A strict-correlation bound on the ground state of two electrons hopping on 10 sites of a triangular lattice

A finite lattice model has two spin-½ electrons, at most two per site. Along two unit vectors at 60°, the sites are A (3,0), B (2,1), C (3,1), D (4,1), E (1,2), F (2,2), G (0,3), H (1,3), J (2,3), K (0,4):

     A
    B C D
   E F
  G H J
   K

The softened Coulomb pair energy 300/√(r² + 9) is rounded to w = 95, 87, 83, 75, 71, 65, 64 at squared distances r² = 1, 3, 4, 7, 9, 12, 13. A pair on one site has w = 100. A neutralizing background, −(1/5)Σ_j w_ij, gives the rounded site energies v = A −166, B −178, C −177, D −163, E −180, F −184, G −170, H −179, J −175, K −164. With n_i counting the particles on site i, the Hamiltonian is Ĥ = T + Σ v_i n_i + W, where W is the total repulsion and T hops with amplitude −t = −15 along the bonds AB, AC, BC, BE, BF, CD, CF, EF, EG, EH, FH, FJ, GH, GK, HJ, HK. E₀ is its lowest eigenvalue.

Bounds are rounded outwards (lower ones down, upper ones up). Gaps come from the printed numbers.

The pair energies are
    A   B   C   D   E   F   G   H   J   K
A 100  95  95  87  83  87  71  75  75  64
B     100  95  83  95  95  83  87  83  75
C         100  95  87  95  75  83  87  71
D             100  75  87  65  75  83  64
E                 100  95  95  95  87  87
F                     100  87  95  95  83
G                         100  95  83  95
H                             100  95  95
J                                 100  87
K                                     100

Upper bounds. Without hopping, the best configuration (list of occupied sites) is CH, with repulsion 83 and site energy −356, so E₀ ≤ −273. A trial vector from diagonalizing 100 states of least |S_z| gives E₀ ≤ −376.31, with ⟨n⟩ = A 0.06, B 0.27, C 0.19, D 0.01, E 0.33, F 0.48, G 0.13, H 0.35, J 0.11, K 0.06 (rounding makes them total 1.99). Gaps are relative to the 103.31 that hopping gains.

Lower bounds. For any potential u, Ĥ = (T + Σ (v_i + u_i) n_i) + (W − Σ u_i n_i). The first part describes free fermions, and is at least the sum of its lowest filled levels, which are rounded down here. The second is classical, and is at least its minimum over the 55 configurations.
1. Take u = 0. The filled levels sum to −2·234.22 = −468.44. The classical minimum is 64, at AK (tied with DK). So E₀ ≥ −404.44 (gap 27%).
2. Take u = −v, which leaves bare hopping. The filled levels sum to −2·55.74 = −111.48. The classical minimum is 83 − 356 = −273, at CH. So E₀ ≥ −384.48 (gap 7.9%).
3. Take the mean field of the trial occupations, Σ_{j≠i} w_ij ⟨n_j⟩ + 50⟨n_i⟩, rounded and shifted: u = (4, 10, 9, 0, 10, 5, 9, 7, 13, 5). The filled levels sum to −2·226.41 = −452.82. The classical minimum is 64 − 9 = 55, at AK. So E₀ ≥ −397.82 (gap 21%).
4. Maximize over u, which is Kohn–Sham theory with the strictly correlated functional, and round: u = (2, 14, 10, 0, 17, 22, 9, 17, 13, 5). The filled levels sum to −2·218.59 = −437.18. The classical minimum is 75 − 19 = 56, at AH (tied with 12 others). So E₀ ≥ −381.18 (gap 4.7%).

Before u is rounded, mixtures of the free ground states and of the classical minima share one density, A 0.08, B 0.30, C 0.22, D 0.02, E 0.33, F 0.44, G 0.13, H 0.33, J 0.11, K 0.06 (uncertified; rounding makes them total 2.02). The determinant of the filled levels is itself a trial state, with energy at most −375.5. The gap of 4.87 has two sources: the trial vector lies 0.62 above step 4's sum of levels and 4.25 above its classical minimum. Eight of the vector's likeliest configurations are
configuration | repulsion W | Σu | W − Σu above its minimum | probability
FH | 95 | 39 | 0 | 0.087
EF | 95 | 39 | 0 | 0.084
BF | 95 | 36 | 3 | 0.064
BH | 87 | 31 | 0 | 0.059
FF | 100 | 44 | 0 | 0.056
EH | 95 | 34 | 5 | 0.056
BE | 95 | 31 | 8 | 0.046
CH | 83 | 27 | 0 | 0.044

Changing the hopping, with u optimized anew and each gap relative to that hopping's gain:
t | E₀ ≥, with u = 0 | E₀ ≥, best u | E₀ ≤ | gap
2 | −311.4 | −284.95 | −281.87 | 35%
5 | −331.6 | −307.05 | −302.92 | 14%
15 | −404.5 | −381.18 | −376.31 | 4.7%
20 | −441.4 | −418.27 | −413.31 | 3.5%
50 | −663.9 | −641.11 | −635.93 | 1.4%
200 | −1778.4 | −1755.74 | −1750.45 | 0.36%